A one-dimensional cluster ABC with contact forces

The real line holds one particle A of mass 2, one particle B of mass 1 and one particle C of mass 3. H = Σpᵢ²/2mᵢ + Σgᵢⱼδ(xᵢ − xⱼ) over three pairs (ħ = 1), where g(AB) = −3, g(AC) = 1 and g(BC) = −2. Is ABC stable, and where is the bottom E of its spectrum?

Decimal bounds, including those on the margin of stability, are rounded outwards (lower ones down, upper ones up). Percentages come from the printed bounds.

A pair of reduced mass μ has the cusp exp(−κ|x|), with κ = −μg: κ(AB) = 3 × 2/3 = 2, κ(AC) = −1 × 6/5 = −6/5 and κ(BC) = 2 × 3/4 = 3/2. So AB is bound at −½ × 2 × 3 = −3 and BC is bound at −½ × 3/2 × 2 = −3/2.

Hall–Post: the internal kinetic energy is the sum of the pairs' relative ones with weights (mᵢ + mⱼ)/6, and each weight divides that pair's energy. Dropping the AC repulsion leaves E ≥ −3/(1/2) − (3/2)/(2/3) = −33/4 = −8.2500.

Barta: E is at least the least Hψ/ψ of any positive ψ. The product ψ of the three cusps cancels every δ, and decays in each gap at the rate a = Σκ of the pairs spanning it. With vᵢ = −∂ᵢ ln ψ/mᵢ, the three orderings up to reflection have
ordering | a | v | Hψ/ψ = −Σ½mv² | probability
ABC | 4/5, 3/10 | −2/5, 1/2, 1/10 | −4/25 − 1/8 − 3/200 = −3/10 | 35/46
ACB | 4/5, 7/2 | −2/5, −9/10, 7/2 | −4/25 − 243/200 − 49/8 = −15/2 | 3/46
BAC | 7/2, 3/10 | −7/2, 8/5, 1/10 | −49/8 − 64/25 − 3/200 = −87/10 | 4/23
The least value, in BAC, proves E ≥ −87/10 = −8.7000. The probabilities go as 1/Πa, and averaging gives E ≤ −513/230 ≤ −2.2304.

The v need not be a gradient. Squaring ∂ᵢ + mᵢvᵢ proves E ≥ −max Σ½mv² whenever the separation speeds of two neighbours, before and after their exchange, add up to at least −2g: 6 for AB, −2 for AC and 4 for BC. The optimum rounds to this, with v reversed and negated in mirror images.
ordering | v | Σ½mv²
ABC | −1.75, 0.51, 0.99 | 4.6627
ACB | −0.05, −0.86, 2.66 | 4.6497
BAC | −2.52, 1.22, 0.03 | 4.66495
In BAC, for instance, BA has 3.74 + 2.26 = 6 with ABC and AC has −1.19 − 0.81 = −2 with BCA. Hence E ≥ −4.66495.

For an upper bound, let the rate in a gap depend freely on the two groups that it separates: a = 2 for A–BC, 3 for B–AC and 1.4 for C–AB.
ordering | probability, rounded to sum to 1 | v | Σ½mv² | contacts Σga
ABC | 0.4687 | −1, 0.6, 7/15 | 1.507 | −6 − 2.8 = −8.8
ACB | 0.2188 | −1, −1/3, 3 | 5.667 | 2 − 6 = −4
BAC | 0.3125 | −3, 0.8, 7/15 | 5.467 | −9 + 1.4 = −7.6
The unrounded entries give E ≤ −3.7208, and sums of 3, 8 and 24 such functions give −3.8540, −3.9262 and −3.9417 (0.67 s).

Against E ≤ −3.9417, relative gaps are 109% for Hall–Post, 121% for Barta and 18% for the unrounded v, whose bound is −4.6595 (7 ms). Dropping the AC repulsion lowers that to −5.205. Uncertified, the optimum's multipliers (and the trial state) give probability 0.285 (0.421) to ABC, 0.396 (0.339) to BAC and 0.319 (0.240) to ACB, while ⟨δ⟩ is 1.99 (1.94) for AB, 0.06 (0.73) for AC and 1.70 (1.39) for BC.

Thresholds are −3 for C + AB, −3/2 for A + BC and 0 for B + AC. So ABC is stable, by at least 0.9417 and at most 1.6595, against C + AB.